Hydrogen in a lens-shaped cavity and an electric field

Hard paraboloids keep an electron to r + z < 2 and r − z < 6, with H = −½∇² − 1/r − 0.2z, in atomic units. Enclose E, the lowest level with L_z = 0, in the 3D continuum.

Bounds are rounded outwards (lower ones down, upper ones up), as are the least and greatest ratios before they are added. Gaps come from the printed numbers.

The cavity runs from z = −3 to 1, so the free atom gives E ≥ −0.5 − 0.2.

With ξ = r + z, η = r − z and ψ = f(ξ)g(η), r(H − ε)ψ/ψ = α(ξ) + β(η) − 1, where
  αf = −ξf″ − f′ + (−0.05ξ² − ½εξ)f,
  βg = −ηg″ − g′ + (0.05η² − ½εη)g.
For positive f and g that vanish at the wall, min α + min β ≥ 1 proves E ≥ ε, and max α + max β ≤ 1 proves E ≤ ε, since (H − ε)ψ/ψ then has one sign (Barta). Put ξ = 2t in f and η = 6t in g, with derivatives in t from now on. When a quotient's numerator and denominator are expanded in t^j(1 − t)^(n − j), it is a weighted mean of the ratios of their coefficients.

At ε = 0:
  αf = −½t f″ − 0.5f′ − 0.2t² f, and a finite α needs f″(1) = −f′(1),
  f = (1 − t)(37 − 14t + t²) = 37 − 51t + 15t² − t³,
  α = (25.5 − 4.5t − 7.4t² + 2.8t³ − 0.2t⁴)/(37 − 14t + t²),
  with ratios 25.5/37 ≈ 0.6892, 97.5/134 ≈ 0.7276, 132.1/181 ≈ 0.7298, 76.5/108 ≈ 0.7083, 16.2/24 ≈ 0.6750.
  3βg = −0.5t g″ − 0.5g′ + 5.4t² g, and a finite β needs g″(1) = −g′(1),
  g = (1 − t)(6 − 6t + 3t³ − t⁴) = 6 − 12t + 6t² + 3t³ − 4t⁴ + t⁵,
  β = (6 − 6t + 12.9t² − 19.9t³ + 16.2t⁵ − 5.4t⁶)/[3(6 − 6t + 3t³ − t⁴)],
  with ratios 6/18 ≈ 0.3333, 30/90 ≈ 0.3333, 72.9/180 ≈ 0.4050, 91.7/189 ≈ 0.4852, 47.7/114 ≈ 0.4184, 14.1/39 ≈ 0.3615, 3.8/6 ≈ 0.6333.
Since 0.675 + 0.333 > 1, E ≥ 0.

At ε = 0.2:
  αf = −½t f″ − 0.5f′ − (0.2t + 0.2t²)f,
  f = (1 − t)(3 − t) = 3 − 4t + t²,
  α = (2 − 0.6t − 0.4t² + 0.2t³)/(3 − t),
  with ratios 2/3 ≈ 0.6667, 5.4/8 ≈ 0.6750, 4.4/7 ≈ 0.6286, 1.2/2 ≈ 0.6000.
  15βg = −2.5t g″ − 2.5g′ − (9t − 27t²)g,
  g = (1 − t)(10 − 9t + 2t² + t³) = 10 − 19t + 11t² − t³ − t⁴,
  β = (47.5 − 152.5t + 311t² − 261t³ + 45t⁴ + 27t⁵)/[15(10 − 9t + 2t² + t³)],
  with ratios 47.5/150 ≈ 0.3167, 85/615 ≈ 0.1382, 176/990 ≈ 0.1778, 232/795 ≈ 0.2918, 83.5/330 ≈ 0.2530, 17/60 ≈ 0.2833.
Since 0.675 + 0.317 < 1, E ≤ 0.2.

Polynomials fitted to flatten α and β do better, and are checked exactly. Numerical solutions guide the fits and each ε. The ranges are taken at ε ≈ E, and gaps are relative to the rise 0.584 above the free level. Degree 2 gave no enclosure.
degree | range of α | range of β | lower | upper | relative gap | seconds
3 | 0.026 | 0.083 | 0.02 | 0.29 | 0.46 | 0.2
4 | 0.0065 | 0.061 | 0.04 | 0.15 | 0.19 | 0.1
6 | 8.8e-6 | 4.1e-4 | 0.08360 | 0.08417 | 9.8e-4 | 0.1
8 | 2.2e-8 | 1.4e-4 | 0.08381 | 0.08401 | 3.4e-4 | 0.1
11 | 1.9e-12 | 3.0e-7 | 0.08391301 | 0.08391342 | 7.0e-7 | 0.2
α and β approach the separation constants 0.6883 and 0.3117 (uncertified).

Varying the limit on r + z:
limit on r + z | lower | upper
1.4 | 0.49654 | 0.49655
1.8 | 0.19576 | 0.19577
2 | 0.08391 | 0.08392
2.8 | −0.20203 | −0.20202